Ground state of a quantum tree with seven Dirichlet ends

The wires are AB, AC, BE, CD, DF, FG, GH, GI, HJ, JK, AO, BO, CO, DO, FO, HO, JO of length 1. On each, the Hamiltonian is −d²/dx². At an end marked O, ψ = 0. At the vertices A to K, ψ is continuous and its outgoing slopes add up to zero. Bound the lowest level λ₁.

Bounds are rounded outwards (lower ones down, upper ones up), and the tabulated energies are rounded up. Gaps come from the printed bounds.

The total length is 17, and cutting BE, GI or JK would isolate a part from O, so rearrangement onto an interval with one free end gives λ₁ ≥ π²/1156 ≥ 0.00853.

The torsion function w solves −w″ = 1. Its vertex values, named after the vertices, obey Σ(own − neighbour's)/ℓ = Σℓ/2, summed over a vertex's wires, of lengths ℓ:

6A − 2B − 2C = 3
−2A + 6B − 2E = 3
−2A + 6C − 2D = 3
−2C + 6D − 2F = 3
−2B + 2E = 1
−2D + 6F − 2G = 3
−2F + 6G − 2H − 2I = 3
−2G + 6H − 2J = 3
−2G + 2I = 1
−2H + 6J − 2K = 3
−2J + 2K = 1

So (A, B, C, D, E, F, G, H, I, J, K) = (898, 991, 890, 959, 1262, 1174, 1750, 1242, 2021, 1163, 1434)/542.

wire | ℓ | w, with x from the first end | maximum | ∫w | ∫w²
AB | 1 | 449/271 + 182x/271 − x²/2 | 1.882 at x = 182/271 | 1.826 | 3.3379
AC | 1 | 449/271 + 263x/542 − x²/2 | 1.775 at x = 263/542 | 1.733 | 3.0039
BE | 1 | 991/542 + x − x²/2 | 2.328 at E | 2.162 | 4.6954
CD | 1 | 445/271 + 170x/271 − x²/2 | 1.839 at x = 170/271 | 1.789 | 3.2034
DF | 1 | 959/542 + 243x/271 − x²/2 | 2.171 at x = 243/271 | 2.051 | 4.2213
FG | 1 | 587/271 + 847x/542 − x²/2 | 3.229 at G | 2.781 | 7.8281
GH | 1 | 875/271 − 237x/542 − x²/2 | 3.229 at G | 2.843 | 8.1600
GI | 1 | 875/271 + x − x²/2 | 3.729 at I | 3.562 | 12.7109
HJ | 1 | 621/271 + 96x/271 − x²/2 | 2.354 at x = 96/271 | 2.302 | 5.3022
JK | 1 | 1163/542 + x − x²/2 | 2.646 at K | 2.479 | 6.1681
AO | 1 | 449/271 − 627x/542 − x²/2 | 1.657 at A | 0.912 | 1.0614
BO | 1 | 991/542 − 360x/271 − x²/2 | 1.828 at B | 0.998 | 1.2751
CO | 1 | 445/271 − 619x/542 − x²/2 | 1.642 at C | 0.904 | 1.0440
DO | 1 | 959/542 − 344x/271 − x²/2 | 1.769 at D | 0.968 | 1.1993
FO | 1 | 587/271 − 903x/542 − x²/2 | 2.166 at F | 1.166 | 1.7528
HO | 1 | 621/271 − 971x/542 − x²/2 | 2.292 at H | 1.229 | 1.9496
JO | 1 | 1163/542 − 446x/271 − x²/2 | 2.146 at J | 1.156 | 1.7219

For a positive function, the least value of −w″/w is a lower bound (Barta), so λ₁ ≥ 1/max w ≥ 0.2681. As a trial state, w gives λ₁ ≤ ∫w/∫w² ≈ 30.861/68.635, at most 0.4497.

Grounding one more vertex (ψ = 0 there) gives a lowest level of at most λ₂. The new torsion function peaks at 3.664 for A, 3.701 for B, 3.561 for C, 62/19 for D, 3.716 for E, 19/8 for F, 2.292 for G, 37/16 for H, 97/42 for I, 3.172 for J and 3.463 for K. With G grounded it has A = 141/89, B = 319/178, C = 130/89, D = 231/178, E = 204/89, F = 83/89, H = 1, I = 1/2, J = 3/2, K = 2 and peaks at E, so Barta gives λ₂ ≥ 0.436.

The energy of w is 30.861/68.635 ≈ 0.4496, and its variance is 17/68.635 − 0.4496² ≈ 0.0455. Temple's inequality needs λ₂ above that energy, so 0.436 is of no use with w. Each further step solves −v″ = w and replaces w by v. The table gives its energy and variance, and Temple's bound both with λ₂ ≥ 0.436 and with λ₂ ≥ 0.627, which an exact count of levels proves.

step | upper | variance | lower, with 0.436 | with 0.627 | smaller gap/upper | time so far
1 | 0.4497 | 0.0455 | no bound | 0.1930 | 57% | <1 ms
2 | 0.41951 | 0.004294 | 0.1591 | 0.3988 | 4.9% | 3 ms
3 | 0.4097 | 0.001533 | 0.3514 | 0.4026 | 1.7% | 5 ms
4 | 0.4059 | 0.0006055 | 0.3857 | 0.4031 | 0.69% | 7 ms

With the bound on λ₂ at 1.54 times the last energy, this converges slowly. On a wire of length ℓ, a solution of energy k² is fixed by its end values, which allows an exact count. The number of levels below k² is Σ⌊kℓ/π⌋ plus the number of negative Gaussian pivots of the vertex matrix with diagonal Σ cot kℓ and off-diagonals −1/sin kℓ.

Here every kℓ is below π, so only the pivots count.

k | pivots, A to K | count
0.6349 | 4.07, 3.37, 3.23, 3.19, 0.467, 3.16, 3.17, 3.18, 0.209, 2.10, 0.0016 | 0
0.635 | 4.07, 3.37, 3.23, 3.19, 0.467, 3.16, 3.17, 3.18, 0.209, 2.09, −0.00025 | 1

The count alone gives 0.40309 ≤ λ₁ ≤ 0.40323. The iteration's best lower bound is sharper, so in all 0.4031 ≤ λ₁ ≤ 0.40323.